A sum of squares for three coupled anharmonic coordinates

(a) A particle in three dimensions has H = −∇² + V with V = 4y⁴ + y²z² + z⁴/2 + 9x² + 4xz (ħ²/2m = 1). E₀ is its lowest energy. Enclose E₀ between a sum of squares and a Gaussian.
(b) As in (a), with V = 4y⁴ + y²z² + z⁴ + 9x² + 4xz.
(c) As in (a), with V = 4y⁴ + y²z² + 2z⁴ + 9x² + 4xz.

Bounds are rounded outwards (lower ones down, upper ones up). Gaps and percentages come from the rounded numbers as printed.

(a) For any real vector field W, H = ΣAᵢ†Aᵢ + U with Aᵢ = ∂ᵢ + Wᵢ and U = V + div W − |W|². So E₀ ≥ min U.

W = (x, y, z) has div W = 3 and |W|² = x² + y² + z², so
  U = 4y⁴ + y²z² + z⁴/2 + 8x² + 4xz − y² − z² + 3
    = 4(y² + z²/8 − 1/4)² + (7/16)(z² − 10/7)² + 8(x + z/4)² + y² + 13/7
and E₀ ≥ 13/7 > 1.85.

W = (2x, 2y, z/2) has div W = 9/2 and |W|² = 4x² + 4y² + z²/4, so
  U = 4y⁴ + y²z² + z⁴/2 + 5x² + 4xz − 4y² − z²/4 + 9/2
    = 4(y² + z²/8 − 1/2)² + (7/16)(z² − 22/35)² + 5(x + 2z/5)² + 2329/700
and E₀ ≥ 2329/700 > 3.32.

W = (29x/10 + z/2, 19y/10, x/2 + 9z/10) has div W = 57/10 and |W|² = 433x²/50 + 19xz/5 + 361y²/100 + 53z²/50, so
  U = 4y⁴ + y²z² + z⁴/2 + 17x²/50 + xz/5 − 361y²/100 − 53z²/50 + 57/10
    = 4(y² + z²/8 − 361/800)² + (7/16)(z² − 81/100)² + (17/50)(x + 5z/17)² + 6z²/85 + 91969/20000
and E₀ ≥ 91969/20000 > 4.59.

Upper bound. Let ψ² be Gaussian with covariance C = [[α, 0, κ], [0, β, 0], [κ, 0, δ]] and mean 0, so that its kinetic energy is tr C⁻¹/4. Here ⟨V⟩ = 12β² + βδ + 3δ²/2 + 9α + 4κ. With α = 3/16, β = 3/16, δ = 1/2 and κ = −3/32, E₀ ≤ (128/87 + 4/3 + 16/29) + (27/64 + 3/32 + 3/8 + 27/16 − 3/8) = 30955/5568 < 5.56.

So 4.59 ≤ E₀ ≤ 5.56, a gap of 17% of the zero-point energy (5.57). Numerically (uncertified) E₀ ≈ 5.473. On the same scale the lower bounds 1.85, 3.32 and 4.59 miss it by 65%, 39% and 16%, and the upper by 1.6%.

(b) W = (x, y, z) has div W = 3 and |W|² = x² + y² + z², so
  U = 4y⁴ + y²z² + z⁴ + 8x² + 4xz − y² − z² + 3
    = 4(y² + z²/8 − 1/8)² + (15/16)(z² − 11/15)² + 8(x + z/4)² + 73/30
and E₀ ≥ 73/30 > 2.43.

W = (5x/2, 3y/2, z/2) has div W = 9/2 and |W|² = 25x²/4 + 9y²/4 + z²/4, so
  U = 4y⁴ + y²z² + z⁴ + 11x²/4 + 4xz − 9y²/4 − z²/4 + 9/2
    = 4(y² + z²/8 − 9/32)² + (15/16)(z² − 47/60)² + (11/4)(x + 8z/11)² + z²/22 + 433/120
and E₀ ≥ 433/120 > 3.60.

W = (29x/10 + z/2, 8y/5, x/2 + z) has div W = 11/2 and |W|² = 433x²/50 + 39xz/10 + 64y²/25 + 5z²/4, so
  U = 4y⁴ + y²z² + z⁴ + 17x²/50 + xz/10 − 64y²/25 − 5z²/4 + 11/2
    = 4(y² + z²/8 − 8/25)² + (15/16)(z² − 38/75)² + (17/50)(x + 5z/34)² + 43z²/3400 + 36373/7500
and E₀ ≥ 36373/7500 > 4.84.

Upper bound. Here ⟨V⟩ = 12β² + βδ + 3δ² + 9α + 4κ. With α = 1/5, β = 1/5, δ = 2/5 and κ = −3/50, E₀ ≤ (250/191 + 5/4 + 125/191) + (12/25 + 2/25 + 12/25 + 9/5 − 6/25) = 22207/3820 < 5.82.

So 4.84 ≤ E₀ ≤ 5.82, a gap of 17% of the zero-point energy (5.76). Numerically (uncertified) E₀ ≈ 5.712. On the same scale the lower bounds 2.43, 3.60 and 4.84 miss it by 57%, 37% and 15%, and the upper by 1.9%.

(c) W = (3x/2, 3y/2, 3z/2) has div W = 9/2 and |W|² = 9x²/4 + 9y²/4 + 9z²/4, so
  U = 4y⁴ + y²z² + 2z⁴ + 27x²/4 + 4xz − 9y²/4 − 9z²/4 + 9/2
    = 4(y² + z²/12 − 9/32)² + (71/36)(z² − 393/568)² + y²z²/3 + (27/4)(x + 8z/27)² + 2z²/27 + 230/71
and E₀ ≥ 230/71 > 3.23.

W = (5x/2, 3y/2, z) has div W = 5 and |W|² = 25x²/4 + 9y²/4 + z², so
  U = 4y⁴ + y²z² + 2z⁴ + 11x²/4 + 4xz − 9y²/4 − z² + 5
    = 4(y² + z²/8 − 9/32)² + (31/16)(z² − 71/124)² + (11/4)(x + 8z/11)² + z²/22 + 251/62
and E₀ ≥ 251/62 > 4.04.

W = (59x/20 + 9z/20, 33y/20, 9x/20 + 27z/20) has div W = 119/20 and |W|² = 1781x²/200 + 387xz/100 + 1089y²/400 + 81z²/40, so
  U = 4y⁴ + y²z² + 2z⁴ + 19x²/200 + 13xz/100 − 1089y²/400 − 81z²/40 + 119/20
    = 4(y² + z²/8 − 1089/3200)² + (31/16)(z² − 5711/12400)² + (19/200)(x + 13z/19)² + 211z²/3800 + 98343/19375
and E₀ ≥ 98343/19375 > 5.07.

Upper bound. Here ⟨V⟩ = 12β² + βδ + 6δ² + 9α + 4κ. With α = 1/5, β = 1/5, δ = 3/10 and κ = −1/25, E₀ ≤ (375/292 + 5/4 + 125/146) + (12/25 + 3/50 + 27/50 + 9/5 − 4/25) = 22303/3650 < 6.12.

So 5.07 ≤ E₀ ≤ 6.12, a gap of 17% of the zero-point energy (6.03). Numerically (uncertified) E₀ ≈ 6.002. On the same scale the lower bounds 3.23, 4.04 and 5.07 miss it by 46%, 33% and 15%, and the upper by 2.0%.